Entropy of the four-colouring problem on a three-dimensional net with coordination 3 and 5

The infinite net has sites A, B, C and D in each cell (x,y,z). The bonds are A–A(1,0,0), A–B(0,−1,0), A–D, A–D(0,0,−1), B–B(1,0,0), B–C, B–D, C–C(1,0,0), D–D(1,0,0) and their translates, where a bare letter means cell 0. Each site has one of the colours a, b, c, d, and δᵢⱼ is 1 for equal colours and 0 otherwise. The Boltzmann weight has a factor (1 − δᵢⱼ) for each bond. Z sums these weights on a box of N sites with free boundaries. Bound p = lim (ln Z)/N, the entropy per site.

Bounds are rounded outwards (lower ones down, upper ones up), and the gaps between them come from the printed numbers.

Label sublattices by x + y mod 2, and give the states a, b, c, d independent probabilities (1/2, 0, 1/2, 0) on A₀, B₀, C₁ and D₁; (0, 1/2, 0, 1/2) on A₁, B₁, C₀ and D₀, which breaks no exclusion. No state has an entropy above p, so p ≥ 0.6931.

Order the sites by z, then y, then x, then letter, and write the weight as a product of one factor W per site, which depends on that site and on a few earlier ones, its shield. Summing over the last site turns its W into a number R(shield), and so on backwards, so each site multiplies Z by between min R and max R. Moving a positive factor from some sites in one W to their translates in another leaves p unchanged, and can make R more even. Each site is numbered 0, and its shield 1, 2, … is the first k of its list, but always includes those before the semicolon, with which it interacts.
A: A(−1,0,0), B(0,−1,0), D(0,0,−1); D(−1,0,0), B(1,−1,0), D(1,0,−1), B(−1,0,0), B(2,−1,0), D(2,0,−1)
B: B(−1,0,0); A, D(−1,0,0), D(0,1,−1), C(−1,0,0), D(1,1,−1), D(−1,1,−1), D(2,1,−1), B(1,−1,0)
C: B, C(−1,0,0); D(1,1,−1), D(2,1,−1), A, D(−1,0,0), B(1,−1,0), D(1,0,−1), D(0,1,−1)
D: B, A, D(−1,0,0); B(1,−1,0), D(1,0,−1), B(2,−1,0), D(2,0,−1), D(−2,0,0), D(1,1,−1)
Shield states are listed up to permuting the colours. States that break an exclusion within the shield cannot occur, and are left out.

With nothing moved, only the sites that interact with site 0 matter.
A: W = (1 − δ₀₁)(1 − δ₀₂)(1 − δ₀₃), so R(aaa) = 3, R(aab) = R(aba) = R(abb) = 2, R(abc) = 1.
B: W = (1 − δ₀₁), and R = 3 always.
C: W = (1 − δ₀₁)(1 − δ₀₂), so R(aa) = 3, R(ab) = 2.
D: W = (1 − δ₀₁)(1 − δ₀₂)(1 − δ₀₃), so R(aaa) = 3, R(aab) = R(aba) = R(abb) = 2, R(abc) = 1.
Hence 1 × 3 × 2 × 1 ≤ e^(4p) ≤ 3 × 3 × 3 × 3, and 0.447 ≤ p ≤ 1.099.

At k = 2, move factors from 1,2 of D to 0,2 of B.
A: W = (1 − δ₀₁)(1 − δ₀₂)(1 − δ₀₃), so R(aaa) = 3, R(aab) = R(aba) = R(abb) = 2, R(abc) = 1.
B: W = (1 − δ₀₁) · (3/2)^δ₀₂, so R(aa) = 3, R(ab) = 3/2 + 2 = 7/2.
C: W = (1 − δ₀₁)(1 − δ₀₂), so R(aa) = 3, R(ab) = 2.
D: W = (1 − δ₀₁)(1 − δ₀₂)(1 − δ₀₃) · (2/3)^δ₁₂, so R(aaa) = R(aba) = R(abb) = 3×2/3 = 2, R(aab) = 2×2/3 = 4/3, R(abc) = 1.
Hence 1 × 3 × 2 × 1 ≤ e^(4p) ≤ 3 × 7/2 × 3 × 2, and 0.447 ≤ p ≤ 1.036.

At k = 5, move factors from 2,3 of A to 0,4 of B; 1,2 of C to 0,5 of B and 1,3 of D to 0,3 of B.
A: With the exclusion already obeyed on 1–4 and 2–5, W = (1 − δ₀₁)(1 − δ₀₂)(1 − δ₀₃) · (2/3)^δ₂₃, so R(abbba) = R(abbbc) = R(abbca) = R(abbcc) = R(abbcd) = 2×2/3 = 4/3, R(abcba) = R(abcbc) = R(abcbd) = R(abcca) = R(abccc) = R(abccd) = R(abcda) = R(abcdc) = R(abcdd) = 1, and otherwise R = 2.
B: With the exclusion already obeyed on 1–3 and 1–5, W = (1 − δ₀₁) · (3/2)^(δ₀₃ + δ₀₄ + δ₀₅), so R(aabab) = R(abbab) = R(abcac) = 9/4 + 2 = 17/4, R(aabac) = R(abbac) = R(abcab) = R(abcad) = 2×3/2 + 1 = 4, R(aabbb) = R(abbbb) = R(abccc) = 27/8 + 2 = 43/8, R(aabcd) = R(abbcd) = R(abcbd) = R(abcdb) = 3×3/2 = 9/2, and otherwise R = 19/4.
C: With the exclusion already obeyed on 3–4, W = (1 − δ₀₁)(1 − δ₀₂) · (2/3)^δ₁₂, and R = 3×2/3 = 2 always.
D: W = (1 − δ₀₁)(1 − δ₀₂)(1 − δ₀₃) · (2/3)^δ₁₃. The 51 sums run from R(abcaa) = 1 to R(aaaaa) = 3×2/3 = 2.
Hence 1 × 4 × 2 × 1 ≤ e^(4p) ≤ 2 × 43/8 × 2 × 2, and 0.519 ≤ p ≤ 0.941.

Next, arbitrary moved factors are optimized for each side separately, the lower one by a local search. The upper bound is then the Markov entropy decomposition, which replaces the entropy per site by that of a site given its shield. Gaps are relative to Δ ≈ 0.766, the midpoint of the best bounds.
k | shield states | p ≥ | p ≤ | gap/Δ | time
1 | 13 | 0.447 | 1.099 | 85% | 0.06 s
2 | 14 | 0.447 | 1.036 | 77% | 0.06 s
3 | 18 | 0.519 | 1.036 | 67% | 0.07 s
4 | 45 | 0.519 | 0.936 | 54% | 0.07 s
5 | 139 | 0.549 | 0.881 | 43% | 0.1 s
6 | 420 | 0.586 | 0.859 | 36% | 0.1 s
7 | 1,356 | 0.639 | 0.853 | 28% | 0.5 s
8 | 4,540 | 0.639 | 0.847 | 27% | 1 s
9 | 15,342 | 0.639 | 0.839 | 26% | 23 s

No lower bound in the table beats the product state's, so the result is 0.6931 ≤ p ≤ 0.839. The Bethe approximation, 0.7752, is not excluded by the bounds. At k = 6, the upper bound is 1.099 with nothing moved, no better with one-site factors, 0.873 with pairs, 0.861 with triples and 0.859 with four-site factors, as with all factors.